Weighted clusters for the spin-1/2 XXZ model in a field on the doubly decorated face-centred cubic lattice, J = (1, 1), Δ = 2, h = 0.8

Spins 1/2 sit on the infinite face-centred cubic lattice with two extra sites in a row on every bond. Its 3D cell has 13 sites (A, B1 to B12), and B11(−1,0,−1) is B11 shifted by (−1,0,−1) cells. Each cell's 18 bonds form two symmetry classes:
class 1, J₁ = 1: A–B1, A–B2, A–B3, A–B4, A–B5, A–B6, A–B7, A–B8, A–B9, A–B10, A–B11(−1,0,−1), A–B12 (making twelve-arm stars)
class 2, J₂ = 1: B1–B2(0,1,1), B3–B11, B4–B8(1,−1,0), B5–B12(0,0,1), B6–B7(0,−1,0), B9–B10(−1,0,0) (making dimers)
H = Σ J (SˣᵢSˣⱼ + SʸᵢSʸⱼ + Δ SᶻᵢSᶻⱼ) − h Σ Sᶻᵢ counts each bond once, with Δ = 2, h = 0.8 and ħ = 1. Bound the ground-state energy per site, e.

Bounds are rounded outwards (lower ones down, upper ones up), and the levels in the term-by-term sum down. Unless stated otherwise, gaps and percentages come from the printed numbers.

Let t₁, t₂ be the means of ⟨SˣSˣ + SʸSʸ⟩ over each class, z₁, z₂ those of ⟨SᶻSᶻ⟩ over each class and m(A), m(B) those of ⟨Sᶻ⟩ over each letter's sites. Then e = (12/13)t₁ + (6/13)t₂ + (24/13)z₁ + (12/13)z₂ − (4/65)m(A) − (48/65)m(B). Let each bond take the field (1/15)|J| from an A site and 0.4 |J| from a B site. One bond splits by its total Sᶻ, with levels −0.5 ± √(5/18), 4/15, 11/15 in class 1; −1, 0, 0.1, 0.9 in class 2. Term by term, e ≥ −(12/13) × 1.0271 − (6/13) × 1 > −1.4097.

Any state bounds e from above. These repeat a unit along the given cell vectors, perhaps with commuting or disjoint gates on top, so that interval arithmetic can evaluate them on the infinite lattice.
optimized unit | repeated by | e ≤
13 unentangled spins | (1,0,0) (0,1,0) (0,0,1) | −0.5692
13 spins with 18 commuting gates exp(−iθSᶻSᶻ), one a bond, in local axes | (1,0,0) (0,1,0) (0,0,1) | −0.5916
one 14-site and one 12-site cluster | (1,0,0) (0,1,2) (0,1,0) | −0.5833
one 14-site and one 12-site cluster joined by two 4-site and three 2-site gates | (1,0,0) (0,1,2) (0,1,0) | −0.5890

For Anderson's cluster bound, spread one cell's total couplings, 12 for t₁, 6 for t₂, 24 for z₁, 12 for z₂, −0.8 for m(A) and −9.6 for m(B), over the matching terms in a cluster, to make an operator W. Averaged over its symmetry copies, ⟨W⟩ = 13e in the ground state, so e ≥ λ/13 for its lowest eigenvalue λ. The weights can be tuned, and other terms added with weights that cancel over equivalent places, since neither changes that average. These are six of 44 clusters tried with tuned weights, each the best trade-off of bound and simplicity in its size range, except V, picked as a weaker contrast:
I, B1 with its two neighbours and two further sites: B1, B2(0,1,1), A, B9, B10
II, B1 with its two neighbours and four further sites: B1, B2(0,1,1), A, B3, B5, B7, B8
III, B1 with its two neighbours and six further sites: B1, B2(0,1,1), A, B2, B1(0,−1,−1), B3, B5, B7, B8
IV, a class-1 bond with eight of its twelve neighbours and two further sites: A, B1, B2(0,1,1), B2, B9, B10, B9(1,0,0), B10(−1,0,0), B4, B6, B12, B11(−1,0,−1)
V, a dodecagon: A, B3, B11, A(1,0,1), B6(1,0,1), B7(1,−1,1), A(1,−1,1), B11(0,−1,0), B3(0,−1,0), A(0,−1,0), B7(0,−1,0), B6
VI, B1 with its two neighbours and ten further sites: B1, B2(0,1,1), A, A(0,1,1), B2, B9, B10, B4, B6, B12, B11(−1,0,−1), B9(1,0,0), B10(−1,0,0)

The table has certified lower bounds on e, with the number of free weights in brackets. The gap is from a row's best bound to the best trial state's energy, relative to that energy's magnitude, 0.5916.
cluster | sites | bonds by class | equal weights | tuned weights | added pair terms | added three-site terms | gap | seconds
I | 5 | 3+1 | −1.0611 | −0.8890 (4) | none free | −0.8858 (5) | 50% | 0.1
II | 7 | 5+1 | −1.1164 | −0.8414 (4) | −0.8240 (6) | −0.8227 (11) | 39% | 0.5
III | 9 | 6+2 | −1.0147 | −0.8140 (10) | −0.8046 (18) | −0.8038 (46) | 36% | 1
IV | 12 | 8+3 | −0.9787 | −0.7922 (13) | −0.7834 (37) | −0.7826 (184) | 32% | 28
V | 12 | 8+4 | −0.8707 | none free | none free | none free | 47% | 0.5
VI | 13 | 9+3 | −1.0113 | −0.7905 (16) | −0.7815 (42) | not run | 32% | 13
On VI, tuned weights close 53% of the gap from −1.0113 and added pair terms 2.1%. The 9 sites of III beat the 12 of V by 0.0669.

Number the sites of III from 1 to 9. Each row's terms share its weight evenly.
for | terms | equal weight | mean in a ground state of that W | tuned weight
t₁ | 1–3 | 2 | −0.056 | 2.21
t₁ | 3–4 | 2 | −0.056 | 2.21
t₁ | 3–6, 3–7, 3–8, 3–9 | 8 | −0.111 | 7.58
t₂ | 1–2 | 3 | −0.426 | 3
t₂ | 4–5 | 3 | −0.426 | 3
z₁ | 1–3 | 4 | −0.121 | 10.01
z₁ | 3–4 | 4 | −0.121 | 10
z₁ | 3–6, 3–7, 3–8, 3–9 | 16 | −0.225 | 3.99
z₂ | 1–2 | 6 | −0.248 | 6.01
z₂ | 4–5 | 6 | −0.248 | 5.99
m(A) | 3 | −0.8 | −0.436 | −0.8
m(B) | 1 | −1.2 | 0.252 | −2.55
m(B) | 2 | −1.2 | −0.255 | −2.18
m(B) | 4 | −1.2 | 0.252 | −2.54
m(B) | 5 | −1.2 | −0.255 | −2.17
m(B) | 6, 7, 8, 9 | −4.8 | 0.486 | −0.16
Equal weights let m(B) be −0.255 on site 2 but 0.486 on the equivalent site 6. Tuning gives these two terms the weights −2.2 and −0.040, and both means become 0.009 in a mixture of the tuned W's lowest states. For total Sᶻ = −7/2, −5/2, −3/2, −1/2, 1/2, W's lowest levels are 0.3327, −8.0391, −10.5860, −10.5832, −10.5752, and no other sector goes below the least of them. With these rounded weights, interval Cholesky factorization proves W ≥ −10.5861, so e ≥ −0.8144. The table's −0.8140 comes from a separate certificate, with the weights tuned to seven decimals.

That optimum still tells apart operators that the lattice makes equivalent. Added terms equalize the sets (a) and (b) in turn, each the best of up to four tried, using two of the eight further free weights.
set | added terms | mean just before its turn | weight
(a) | Sᶻ₄Sᶻ₆, Sᶻ₄Sᶻ₇, Sᶻ₄Sᶻ₈, Sᶻ₄Sᶻ₉ | 0.153 | −3.99
(a) | Sᶻ₆Sᶻ₉, Sᶻ₇Sᶻ₈ | 0.202 | 3.99
(b) | SˣSˣ + SʸSʸ on 4–6, 4–7, 4–8, 4–9 | 0.033 | −0.99
(b) | SˣSˣ + SʸSʸ on 6–9, 7–8 | 0.100 | 0.99
The 16 earlier weights are now 2.17, 2.64, 7.19, 2.16, 3.84, 7.54, 8.84, 7.62, 4.97, 7.03, −0.8, −2.12, −1.82, −2.9, −2.54, −0.22. With this rounding, W ≥ −10.4632, so e ≥ −0.8049, a gain of 0.0095. With unrounded weights, the two steps bring 51% and 49% of the gain. The table's −0.8046 comes from a separate certificate, with all 18 free weights tuned to seven decimals.

The best lower bound is the table's entry for VI with added pair terms, whose certificate isn't printed. So −0.7815 ≤ e ≤ −0.5916, which is 0.0224 to 0.2123 below the unentangled state's −0.5692. Diagonalizing 13 sites with periods (1,0,0) (0,1,0) (0,0,1) gives an uncertified −0.5906, which the upper bound rules out for the infinite lattice.
uncertified mean | optimum of cluster VI | best trial state | difference × coefficient in e
t₁ | −0.0716 | −0.0471 | 0.0226
t₂ | −0.2546 | 0.0000 | 0.1175
z₁ | −0.2004 | −0.2374 | −0.0683
z₂ | −0.2428 | 0.2477 | 0.4528
m(A) | 0.0073 | −0.4727 | 0.0295
m(B) | 0.0046 | 0.4977 | −0.3641
The last column adds up to 0.1900, which differs from cluster VI's gap of 0.1899 owing to rounding.

Retuning cluster IV, without added terms, at other values of h gives these bounds, beside some of its uncertified means:
h | e ≥ | m(A) | m(B)
0.2 | −0.7905 | 0.002 | 0.001
0.4 | −0.7908 | 0.004 | 0.002
0.6 | −0.7913 | 0.01 | 0.003
1 | −0.7937 | 0.01 | 0.01
1.2 | −0.7973 | −0.01 | 0.03
1.6 | −0.9419 | −0.46 | 0.49
Used as a trial state at another h, the original ground state has energy e + (−(1/13)m(A) − (12/13)m(B))(h − 0.8), which can't be below that row's bound. Since e ≤ −0.5916, h = 1.6 gives (1/13)m(A) + (12/13)m(B) ≤ (−0.9419 + 0.5916)/(−0.8) ≤ 0.438 and h = 0.2 gives (1/13)m(A) + (12/13)m(B) ≥ (−0.7905 + 0.5916)/0.6 ≥ −0.332.